A static Holstein distortion of the attractive Hubbard model on the stub chain at n = 5/6

Spin-½ electrons move on an infinite one-dimensional lattice with sites A, B, C, D, E and F in each cell. Each cell's bonds, with the far end's cell offset in brackets, are of two types:
  α (backbone): A–B, B–D, D–E, E–A(1), with t = 1
  β (stubs): A–C, D–F, with t = 2
Coordination numbers are 3 for A and D, 2 for B and E, and 1 for C and F.

  H = −Σ_bonds t T_ij + Σ_sites U d_i,

with T_ij = Σ_σ (c†_iσ c_jσ + h.c.), n_i = n_i↑ + n_i↓ and d_i = n_i↑ n_i↓. Here U = −8. There are n = 5/6 electrons per site, or 5 per cell, and e is the ground-state energy per site. A static distortion adds u n_i to H on C, and subtracts it on F, at an elastic cost Ku² per site, with |u| ≤ 4. For which K does the minimum of Φ = e(u) + Ku² provably lie at u ≠ 0, and where?

Bounds on e, Φ and |u| are rounded outwards (lower ones down, upper ones up), and the limits on K down. Gaps come from the printed numbers.

Lower bounds come from Anderson's argument. In a symmetry-averaged state equivalent terms have equal means, so one cell of H − μ Σ n_i has the same mean as any cluster operator h with the same total coefficient for each type of term. That mean is at least the lowest level of h over all particle numbers, or the sum of these if several clusters share h. The equivalent sites are A ~ D, B ~ E and C ~ F. At u ≠ 0 only the symmetries that keep the distortion count, so some types split. The coefficients are optimized on the sites A0 B0 C0 D0 (I) and B0 D0 E0 F0 (II), and then on B0 D0 E0 F0 A1 B1 C1, there with T_ij and S_i·S_j allowed on further pairs (S_i the spin at i), in 1 s a point. Sites are named by position, so B1 is site B of cell 1. Upper bounds are from matrix-product states of bond dimension up to 56. The gap between the two is given relative to the energy 0.6535 that the undistorted trial state gains over uncorrelated sites, filled at random so as to minimize just the on-site terms. At u = 0 these have energy −3.3333.

At u = 0, with sites numbered from 1 as listed, the coefficients on four sites, at μ = −4.03, round to
  h on I = −0.6 T_12 − 0.35 T_24 − 0.4 T_13 − 0.83 d_1 + 0.04 d_4 − 9.34 d_2 − 2.06 d_3 + 0.45 n_1 + 0.03 n_4 + 4.74 n_2 + 1.06 n_3.
  h on II = −3.05(T_12 + T_23)/2 − 3.6 T_24 − 15.21 d_2 − 6.66(d_1 + d_3)/2 − 13.94 d_4 + 7.58 n_2 + 3.32(n_1 + n_3)/2 + 7 n_4.
With 0, 1, 2, … electrons the lowest levels are about 0.00, −0.004, −0.404, −0.399, −0.397, −0.28, −0.19, 0.27, 0.37 on I; 0.00, 0.70, −3.609, −2.10, −3.603, −2.07, −3.597, 0.70, −0.01 on II. The proved minima give e ≥ [−0.4044 − 3.6086 − 4.03 × 5]/6 ≥ −4.0272. A separate certificate, not shown, has less rounded coefficients, and its own minima over all particle numbers give −4.0256.

At u = 2, the coefficients on four sites, at μ = −4.03, round to
  h on I = −2 T_12 − 1.15 T_24 − 2 T_13 − 8 d_1 − 15.48 d_2 − 8 d_3 + 0.22 d_4 + 6.03 n_3 + 4.03 n_1 + 7.66 n_2 + 0.05 n_4.
  h on II = −0.85(T_12 + T_23)/2 − 2 T_24 − 0.52(d_1 + d_3)/2 − 8.22 d_2 − 8 d_4 + 2.03 n_4 + 0.4(n_1 + n_3)/2 + 3.98 n_2.
The levels are about 0.00, −0.15, −1.913, −1.915, −1.918, −1.15, −0.70, 3.82, 4.28 on I; 0.00, 0.02, −4.831, −4.72, −4.834, −4.70, −4.74, −3.96, −3.92 on II. The proved minima give e ≥ [−1.9182 − 4.8339 − 4.03 × 5]/6 ≥ −4.4837. A separate certificate with less rounded coefficients gives −4.4830.

The table's other lower bounds, including all those on 7 sites, come from separate certificates that are not shown. Unless stated otherwise, what follows uses the better lower bound in each row.
u | lower bound, 4 sites | lower bound, 7 sites | upper bound | gap
0 | −4.0256 | −3.9877 | −3.9868 | 0.14%
0.25 | −4.0565 | −3.9991 | – | –
0.5 | −4.0919 | −4.0310 | −4.0288 | 0.34%
1 | −4.2018 | −4.1352 | −4.1315 | 0.57%
1.5 | −4.3369 | −4.2668 | −4.2621 | 0.72%
2 | −4.4830 | −4.4104 | −4.4051 | 0.81%
2.5 | −4.6346 | −4.5602 | −4.5543 | 0.90%
3 | −4.7893 | −4.7136 | −4.7072 | 0.98%
4 | −5.1041 | −5.0265 | – | –

The lattice distorts if some trial state has Φ below the lower bound at u = 0:
  u = 0.5: (−3.9877 + 4.0288)/0.5² proves it for K < 0.164
  u = 1: (−3.9877 + 4.1315)/1² proves it for K < 0.143
  u = 1.5: (−3.9877 + 4.2621)/1.5² proves it for K < 0.121
  u = 2: (−3.9877 + 4.4051)/2² proves it for K < 0.104
  u = 2.5: (−3.9877 + 4.5543)/2.5² proves it for K < 0.090
  u = 3: (−3.9877 + 4.7072)/3² proves it for K < 0.079
So u ≠ 0 for every K < 0.164. The bound from four sites would reach K < 0.105. If the trial energy at u = 0 were exact, the limit would be 0.168.

A symmetry reverses u, and e is concave in u since H is linear in it. So between grid points e lies above the chords of the lower bounds. At K = 0.13 the best trial state has Φ ≤ −4.1315 + 0.13 × 1² ≤ −4.0015.
range of u | slope of the chord | Φ is at least | verdict
0 to 0.25 | −0.0456 | −3.9917 | excluded
0.25 to 0.5 | −0.1276 | −3.9986 | excluded
0.5 to 1 | −0.2084 | −4.0104 | possible
1 to 1.5 | −0.2632 | −4.0053 | possible
1.5 to 2 | −0.2872 | −3.9743 | excluded
2 to 2.5 | −0.2996 | −3.8904 | excluded
2.5 to 3 | −0.3068 | −3.7477 | excluded
3 to 4 | −0.3129 | −3.5436 | excluded
Solving for the crossings, and rounding outwards, leaves 0.54 ≤ |u| ≤ 1.19.

At K = 0.09, u = 1.5 gives Φ ≤ −4.0596, which leaves 1.23 ≤ |u| ≤ 1.85. At K = 0.3, u = 0 gives Φ ≤ −3.9868, which leaves |u| ≤ 0.17. At K = 0.8, u = 0 gives Φ ≤ −3.9868, which leaves |u| ≤ 0.08.